Weighted clusters for the spin-1/2 XXZ model on the tetragonal lattice, J = (1, 0.3), Δ = 0.5

Spins 1/2 sit on the infinite tetragonal lattice (square layers in a simple stack). Its 3D cell has one site (A), and A(1,0,0) is A shifted by (1,0,0) cells. Each cell's three bonds form two symmetry classes:
class 1, J₁ = 1: A–A(1,0,0), A–A(0,1,0) (in a layer, making sheets)
class 2, J₂ = 0.3: A–A(0,0,1) (between layers, making chains)
H = Σ J (SˣᵢSˣⱼ + SʸᵢSʸⱼ + Δ SᶻᵢSᶻⱼ) counts each bond once, with Δ = 0.5 and ħ = 1. Bound the ground-state energy per site, e.

Bounds are rounded outwards (lower ones down, upper ones up). Unless stated otherwise, gaps and percentages come from the printed numbers.

Let t₁, t₂ be the means of ⟨SˣSˣ + SʸSʸ⟩ over each class and z₁, z₂ those of ⟨SᶻSᶻ⟩ over each class. Then e = 2t₁ + 0.3 t₂ + z₁ + 0.15 z₂. One bond splits by its total Sᶻ, with levels −0.625, 0.375, 0.125 in class 1; −0.1875, 0.1125, 0.0375 in class 2. Term by term, e ≥ −2 × 0.625 − 0.1875 = −1.4375.

Any state bounds e from above. These repeat a unit along the given cell vectors, perhaps with commuting or disjoint gates on top, so that interval arithmetic can evaluate them on the infinite lattice.
optimized unit | repeated by | e ≤
two unentangled spins | (1,1,0) (1,0,1) (0,1,1) | −0.575 + 10⁻⁶
two spins with 6 commuting gates exp(−iθSᶻSᶻ), one a bond, in local axes | (1,1,0) (1,0,1) (0,1,1) | −0.6498
one 16-site cluster | (2,−1,−1) (1,2,1) (0,2,−2) | −0.6315
one 14-site cluster joined by two 4-site and one 3-site gate | (2,−1,1) (1,2,−1) (1,−1,−2) | −0.6509

For Anderson's cluster bound, spread one cell's total couplings, 2 for t₁, 0.3 for t₂, 1 for z₁ and 0.15 for z₂, over the matching terms in a cluster, to make an operator W. Averaged over its symmetry copies, ⟨W⟩ = e in the ground state, so e ≥ λ for its lowest eigenvalue λ. The weights can be tuned, and other terms added with weights that cancel over equivalent places, since neither changes that average. These are six of 43 clusters tried with tuned weights, each the best trade-off of bound and simplicity in its size range, except V, picked as a weaker contrast:
I, A with four of its six neighbours: A, A(0,0,1), A(0,0,−1), A(0,1,0), A(0,−1,0)
II, A with its six neighbours: A, A(0,0,1), A(0,0,−1), A(1,0,0), A(−1,0,0), A(0,1,0), A(0,−1,0)
III, A with its six neighbours and two further sites: A, A(−1,0,0), A(0,0,1), A(0,0,−1), A(1,0,0), A(0,1,0), A(0,−1,0), A(−1,1,0), A(−1,−1,0)
IV, A with its six neighbours and four further sites: A, A(0,0,1), A(0,0,−1), A(1,0,0), A(−1,0,0), A(0,1,0), A(0,−1,0), A(1,1,0), A(1,−1,0), A(−1,1,0), A(−1,−1,0)
V, a class-2 bond with its ten neighbours: A, A(0,0,1), A(0,0,−1), A(0,0,2), A(1,0,0), A(−1,0,0), A(0,1,0), A(0,−1,0), A(1,0,1), A(−1,0,1), A(0,1,1), A(0,−1,1)
VI, a class-1 bond with its ten neighbours and two further sites: A, A(1,0,0), A(−1,0,0), A(0,0,1), A(0,0,−1), A(1,0,1), A(1,0,−1), A(0,1,0), A(0,−1,0), A(2,0,0), A(1,1,0), A(1,−1,0), A(−1,1,0), A(−1,−1,0)

The table has certified lower bounds on e, with the number of free weights in brackets. The gap is from a row's best bound to the best trial state's energy, relative to that energy's magnitude, 0.6509.
cluster | sites | bonds by class | equal weights | tuned weights | added pair terms | added four-site terms | gap | seconds
I | 5 | 2+2 | −0.8906 | none free | none free | none free | 37% | <0.1
II | 7 | 4+2 | −0.7376 | none free | none free | none free | 13% | 0.2
III | 9 | 8+2 | −0.7707 | −0.7209 (8) | −0.7128 (22) | not run | 9.5% | 1
IV | 11 | 12+2 | −0.7574 | −0.7119 (2) | −0.7033 (6) | −0.7027 (38) | 8.0% | 4
V | 12 | 8+7 | −0.7393 | −0.7159 (4) | −0.7130 (6) | −0.7122 (35) | 9.4% | 4
VI | 14 | 15+4 | −0.7765 | −0.6982 (18) | −0.6875 (62) | not run | 5.6% | 49
On VI, tuned weights close 62% of the gap from −0.7765 and added pair terms 8.5%. The 11 sites of IV beat the 12 of V by 0.0095.

Number the sites of IV from 1 to 11. Each row's terms share its weight evenly.
for | terms | equal weight | mean in a ground state of that W | tuned weight
t₁ | 1–4, 1–5, 1–6, 1–7 | 2/3 | −0.237 | 1.7
t₁ | 4–8, 4–9, 5–10, 5–11, 6–8, 6–10, 7–9, 7–11 | 4/3 | −0.313 | 0.3
t₂ | 1–2, 1–3 | 0.3 | −0.284 | 0.3
z₁ | 1–4, 1–5, 1–6, 1–7 | 1/3 | −0.050 | 0.5
z₁ | 4–8, 4–9, 5–10, 5–11, 6–8, 6–10, 7–9, 7–11 | 2/3 | −0.105 | 0.5
z₂ | 1–2, 1–3 | 0.15 | −0.066 | 0.15
Equal weights let t₁ be −0.313 on 4–8 but −0.237 on the equivalent 1–4. Tuning gives these two terms the weights 0.038 and 0.43, and both means become −0.287 in a mixture of the tuned W's lowest states. For total Sᶻ = 1/2, 3/2, 5/2, 7/2, 9/2, W's lowest levels are −0.7119, −0.6949, −0.6502, −0.5548, −0.3859, and no other sector goes below the least of them. With these rounded weights, interval Cholesky factorization proves W ≥ −0.7119, so e ≥ −0.7119.

That optimum still tells apart operators that the lattice makes equivalent. Added terms equalize the sets (a), (b) and (c) in turn, each the best of up to four tried, using three of the four further free weights.
set | added terms | mean just before its turn | weight
(a) | SˣSˣ + SʸSʸ on 1–8, 1–9, 1–10, 1–11 | 0.218 | −0.566
(a) | SˣSˣ + SʸSʸ on 4–6, 4–7, 5–6, 5–7 | 0.246 | 0.566
(b) | Sᶻ₁Sᶻ₈, Sᶻ₁Sᶻ₉, Sᶻ₁Sᶻ₁₀, Sᶻ₁Sᶻ₁₁ | 0.010 | −0.352
(b) | Sᶻ₅Sᶻ₆, Sᶻ₅Sᶻ₇, Sᶻ₄Sᶻ₆, Sᶻ₄Sᶻ₇ | 0.016 | 0.352
(c) | Sᶻ₄Sᶻ₅, Sᶻ₆Sᶻ₇ | −0.024 | −0.111
(c) | Sᶻ₈Sᶻ₉, Sᶻ₈Sᶻ₁₀, Sᶻ₉Sᶻ₁₁, Sᶻ₁₀Sᶻ₁₁ | 0.013 | 0.111
The six earlier weights are now 2.216, −0.216, 0.3, 0.349, 0.651, 0.15. With this rounding, W ≥ −0.7033, so e ≥ −0.7033, a gain of 0.0086. With unrounded weights, the three steps bring 56%, 17% and 27% of the gain.

The best lower bound is the table's entry for VI with added pair terms, whose certificate isn't printed. So −0.6875 ≤ e ≤ −0.6509, which is 0.0759 to 0.1125 below the unentangled state's −0.575. Quantum Monte Carlo on 1000 sites at temperature 1/40 gives an uncertified −0.6587 ± 0.0002, 79% of the way from the lower bound to the upper.
uncertified mean | optimum of cluster VI | best trial state | difference × coefficient in e
t₁ | −0.2786 | −0.2704 | 0.0164
t₂ | −0.2364 | −0.2076 | 0.0086
z₁ | −0.0562 | −0.0479 | 0.0083
z₂ | −0.0204 | 0.0000 | 0.0031
The last column adds up to 0.0364, which differs from cluster VI's gap of 0.0366 owing to rounding.

Retuning cluster IV, without added terms, at other values of Δ gives these bounds, beside its uncertified means:
Δ | e ≥ | t₁ | t₂ | z₁ | z₂
−0.1 | −0.6432 | −0.29 | −0.26 | −0.05 | −0.02
0.1 | −0.6639 | −0.29 | −0.26 | −0.05 | −0.02
0.3 | −0.6867 | −0.29 | −0.25 | −0.06 | −0.02
0.7 | −0.7405 | −0.28 | −0.23 | −0.07 | −0.02
0.9 | −0.7754 | −0.27 | −0.19 | −0.10 | −0.04
1.3 | −0.9034 | −0.17 | −0.07 | −0.19 | −0.18
Used as a trial state at another Δ, the original ground state has energy e + (2z₁ + 0.3 z₂)(Δ − 0.5), which can't be below that row's bound. Since e ≤ −0.6509, Δ = 0.9 gives 2z₁ + 0.3 z₂ ≥ (−0.7754 + 0.6509)/0.4 ≥ −0.312 and Δ = −0.1 gives 2z₁ + 0.3 z₂ ≤ (−0.6432 + 0.6509)/(−0.6) ≤ −0.012.